How much frustration a ferromagnet on a four-coordinated hexagonal net survives, J = (−1, J₂, −1)

Spins 1/2 sit on an infinite four-coordinated hexagonal net. Its 3D cell has twelve sites (A1 to A12), and A11(1,0,0) is A11 shifted by (1,0,0) cells. Each cell's 24 bonds form three symmetry classes:
class 1, J₁ = −1: A1–A3, A1–A4, A2–A5, A2–A11(1,0,0), A3–A6, A4–A8(0,0,1), A5–A10, A6–A7, A7–A8, A9–A10, A9–A12, A11–A12(−1,0,1) (making chains)
class 2, J₂ > 0: A1–A2, A3–A5, A4–A11(1,0,0), A6–A10, A7–A9, A8–A12 (making dimers)
class 3, J₃ = −1: A1–A11, A2–A3(1,1,0), A4–A12(0,1,1), A5–A6(0,1,0), A7–A10(1,0,0), A8–A9(1,1,0) (making dimers)
H = Σ J Sᵢ·Sⱼ counts each bond once, with ħ = 1. Bound J₂*, the largest J₂ at which the fully polarized state is a ground state.

Bounds are rounded outwards (lower ones down, upper ones up). Gaps and percentages come from the printed bounds.

Let p₁, p₂, p₃ average the singlet projector Π = 1/4 − S·S by class. A cell's energy exceeds the polarized state's by 12p₁ − 6J₂p₂ + 6p₃. Three spins obey aΠ₁₂ + bΠ₂₃ ≥ Π₁₃/(1/a + 1/b) for a, b > 0, like conductances in series. The path A1–A11–A2(−1,0,0)–A3(0,1,0)–A6(0,1,0)–A5–A2 spans a class-2 bond. Sharing each ferromagnetic coupling among that path's symmetry copies gives 2/3 to each of its three class-1 bonds and 1/3 to each of its three class-3 bonds. So J₂* ≥ 1/(3 × 3/2 + 3 × 3) = 2/27.

To test a magnon, tilt the spins by small angles proportional to u = −3, 5, −5, −5, 5, −5, −3, −5, 5, 3, 3, 5 on A1, A2, A3, A4, A5, A6, A7, A8, A9, A10, A11, A12, changing sign with each step along the second axis. A bond's Π is then proportional to (Δu)², and by class Σ(Δu)² is 8 × 2² = 32, 4 × 8² + 2 × 10² = 456 and 2 × 6² = 72. So J₂* ≤ (32 + 72)/456 = 13/57 < 0.229.

This optimized state lies below the polarized one for J₂ over its entry, by interval arithmetic.
state | J₂* ≤
one magnon, with Bloch phases (120°, 120°, 0°) per cell | 0.178
A search for compact bound states of two, three or four magnons found none that beats one magnon.

Spread the coefficients of 12p₁ − 6J₂p₂ + 6p₃ over a cluster to make an operator W, perhaps with added terms whose weights cancel over equivalent places. If W ≥ 0, then summing its symmetry copies shows that no state lies below the polarized one, so J₂* ≥ J₂. Here are five of 37 clusters tried with tuned weights, each the best trade-off of bound and simplicity in its size range, except IV, picked as a weaker contrast:
I, a square with two of its eight neighbours and two further sites: A1, A2, A5, A3, A11, A6(0,1,0), A2(−1,0,0), A3(0,1,0)
II, a square with four of its eight neighbours and two further sites: A1, A2, A5, A3, A4, A10, A11, A6(0,1,0), A2(−1,0,0), A3(0,1,0)
III, a square with six of its eight neighbours and two further sites: A1, A2, A5, A3, A6, A11(1,0,0), A4, A10, A11, A6(0,1,0), A2(−1,0,0), A3(0,1,0)
IV, a 9-site ring with three of its 16 neighbours: A1, A2, A11(1,0,0), A1(1,0,0), A3(1,0,0), A2(0,−1,0), A5(0,−1,0), A6, A3, A5, A4, A10
V, a square with its eight neighbours and two further sites: A1, A2, A5, A3, A6, A11(1,0,0), A4, A10, A11, A6(0,1,0), A2(−1,−1,0), A3(1,1,0), A2(−1,0,0), A3(0,1,0)
The table has the best J₂ at which a search by Newton's method certified each, to 0.001, with the number of free weights in brackets.
cluster | sites | equal weights | tuned weights | added pair terms | added four-site terms | gap relative to 0.178 | seconds
I | 8 | 0.071 | 0.074 (2) | 0.074 (3) | none free | 58% | 0.5
II | 10 | 0.060 | 0.074 (3) | 0.104 (6) | none free | 42% | 1
III | 12 | 0.049 | 0.074 (5) | 0.105 (10) | not run | 41% | 4
IV | 12 | 0.041 | 0.046 (5) | 0.046 (9) | not run | 74% | 1
V | 14 | 0.038 | 0.074 (6) | 0.118 (17) | not run | 34% | 20

At J₂ = 0.074, number the sites of I from 1 to 8 and share out these weights evenly:
Π, class 1, total 12: 4 over 1–4, 2–3; 8 over 5–7, 6–8
Π, class 2, total −0.444: −0.444 over 1–2, 3–4
Π, class 3, total 6: 4 over 1–5, 3–6; 2 over 7–8
Interval Cholesky factorization proves W ≥ 0.00019 outside the polarized multiplet, where it vanishes, so J₂* ≥ 0.074.

The best lower bound is the table's entry for V with added pair terms, whose certificate isn't printed. So 0.118 ≤ J₂* ≤ 0.178. Cluster V closes 42% of the distance from 2/27 to 0.178. No state tried beats the single magnon's 0.178, but the bounds leave room for one.